Two-dimensional LiH³⁺ at a bond length of 1.5, odd in x: finding a lower bound with a short, complete proof

An electron moves in the xz plane around two fixed nuclei on the z axis: A, of charge 3, at z = −0.75, and B, of charge 1, at z = 0.75. Its distances are a from A and b from B. E is the lowest level that is odd in x. In atomic units, without the constant Coulomb energy between A and B,
  H = −∇²/2 + V, with V = −3/a − 1/b.
A large variational calculation gives E ≈ −2.63689 (computed), and the continuum for this symmetry starts at 0. The task is to prove a lower bound without a basis set.

The configurations are |a − b| ≤ 1.5 ≤ a + b. Let c = (a² + b² − 2.25)/(2ab), the cosine of the angle between the directions to A and B. The lowest state is unique and has no nodes beyond those that its symmetry forces, so it is χ times a function of a and b, where χ = x. As ∇²χ = 0, ∇²(χf) = χΔf, where Δf = ∇²f + 2∇χ·∇f/χ. Then
  |∇a|² = 1, |∇b|² = 1, ∇a·∇b = c, Δa = 3/a, Δb = 3/b.

The local energy of φ = χ exp(−S) is
  W = Hφ/φ = V + ΔS/2 − |∇S|²/2.
For any state ψ of this form, integration by parts gives ⟨ψ|H − W|ψ⟩ = ∫|∇ψ − ψ∇φ/φ|²/2 ≥ 0, so E ≥ inf W (Barta's inequality). Here S must be finite inside the region. It may have cusps, but no kink across a line, which would add a delta function to W. To be checked by hand, the proof must be short, so allow at most 25 terms in the numerator of W minus a constant, as one fraction in a and b. Limits are for ε → 0⁺. Proved bounds are rounded outwards.

A beam search adds simple terms to S one at a time, within that limit, with constants sized from the variational calculation. At each step it keeps up to three forms of S, judged by their gap to the computed E and the length of the numerator, and in all it tries about 50. The steps below retrace the winning form, and show in hindsight that all but the last fall short of the final bound. Each new term is compared with others that are picked afterwards, from those that do clearly worse, or from the best few of those that are too long for the search.

Start with S = αa + βb, for which
  W = 3(α − 2)/(2a) + (3β − 2)/(2b) − α²/2 − β²/2 − αβc.
A search over simple configurations finds a few that bound inf W from above.
  At a = ε, b = 1.5 + ε (at A), εW tends to C₁ = 3α/2 − 3, which must not be negative.
  At a = 2, b = 0.5 (on the axis, on the side of B), W is W₁ = −α²/2 − αβ − β²/2 + 3α/4 + 3β − 7/2.
So inf W ≤ W₁ + 3C₁/2 = −α²/2 − αβ − β²/2 + 3α + 3β − 8 = −7/2 − (α + β − 3)²/2. Whatever the coefficients, that is at most −3.5.

Some candidates for a term γf, with all the coefficients optimized (computed):
  f | terms in the numerator | best γ | inf W
  ab | 12 | no gain (meaning under about 1% of what is left to gain)
  ab/(a + b) | 20 | 0.93 | −2.85
  ln(2 + a² + b²) | 28 | no gain
  (a − b)⁶ | 56 | −0.0080 | −2.95
  ln(2.5 − a + b) | 15 | 1.1 | −2.67
  ln(2 + ab) | 20 | 0.89 | −2.93
The winning form has f = ln(2.5 − a + b), for which Δf = −3/(a(2.5 − a + b)) + 3/(b(2.5 − a + b)) + 2(c − 1)/(2.5 − a + b)², so that S = αa + βb + γ ln(2.5 − a + b).
The optimum has α ≈ 2.31, β ≈ −0.146 and γ ≈ 1.14, and gives inf W ≈ −2.667. To leave room to round the coefficients, aim for E ≥ −2.67. No short proof of that is found, so settle for E ≥ −2.68.

Round the coefficients to fractions one at a time, optimizing the rest again. Repeat with larger denominators, and keep the shortest proof found. With S = 23a/10 − 3b/20 + 9 ln(2.5 − a + b)/8,
  ∂S/∂a = 23/10 − 9/(8(2.5 − a + b)) = (185 − 92a + 92b)/(20(5 − 2a + 2b))
  ∂S/∂b = 9/(8(2.5 − a + b)) − 3/20 = 3(5 + a − b)/(10(5 − 2a + 2b))
  ΔS = 69/(10a) − 9/(20b) − 27/(8a(2.5 − a + b)) + 27/(8b(2.5 − a + b)) + 9(c − 1)/(4(2.5 − a + b)²)
Multiply W + 2.68 by D = 1600ab(5 − 2a + 2b)², which is positive, one part at a time:
  D(V + 2.68) = −40000a − 120000b + 32000a² + 171200ab − 96000b² − 6400a³ − 92160a²b + 117760ab² − 19200b³ + 17152a³b − 34304a²b² + 17152ab³
  DΔS/2 = −8100 + 18000a + 111000b − 103200ab + 103200b² − 1440a³ + 24960a²b − 45600ab² + 22080b³
  D|∇S|²/2 = 2ab(185 − 92a + 92b)² + 3(185 − 92a + 92b)(5 + a − b)(−9 + 4a² + 4b²) + 72ab(5 + a − b)²
    = −24975 + 7425a − 7425b + 13584a² + 65282ab + 13584b² − 3300a³ − 64060a²b + 64060ab² + 3300b³ − 1104a⁴ + 19208a³b − 36208a²b² + 19208ab³ − 1104b⁴
  N = D(W + 2.68) = 16875 − 29425a − 1575b + 18416a² + 2718ab − 6384b² − 4540a³ − 3140a²b + 8100ab² − 420b³ + 1104a⁴ − 2056a³b + 1904a²b² − 2056ab³ + 1104b⁴
Put a = 3/2 − 3v/2 + w and b = 3v/2 + w, with 0 ≤ v ≤ 1 and w ≥ 0. Then
  N = 4440 − 32376v − 1420w + 97920v² − 8520vw + 2360w² − 107298v³ − 12780v²w + 14160vw² + 41634v⁴ + 21240v²w²
    Its terms come closest to cancelling near v = 0.98, w = 0.3, so try simple squares, including some that are small there, and choose among them by linear programming:
    = 4225(1 − 3v)²(1 − v)² + 5(1 − 3w)²(17 + 284v + 426v²) + 65(2 − 7w)²/2 + 100v²(1 − 3v)² + 2649v²(1 − v)² + 4v + 91v² + 5w²/2 + 1380vw² + 60v⁴ + 2070v²w²
In the final forms, every term is a product of squares and of factors that are nonnegative in the allowed ranges, so W ≥ −2.68 everywhere, and E ≥ −2.68.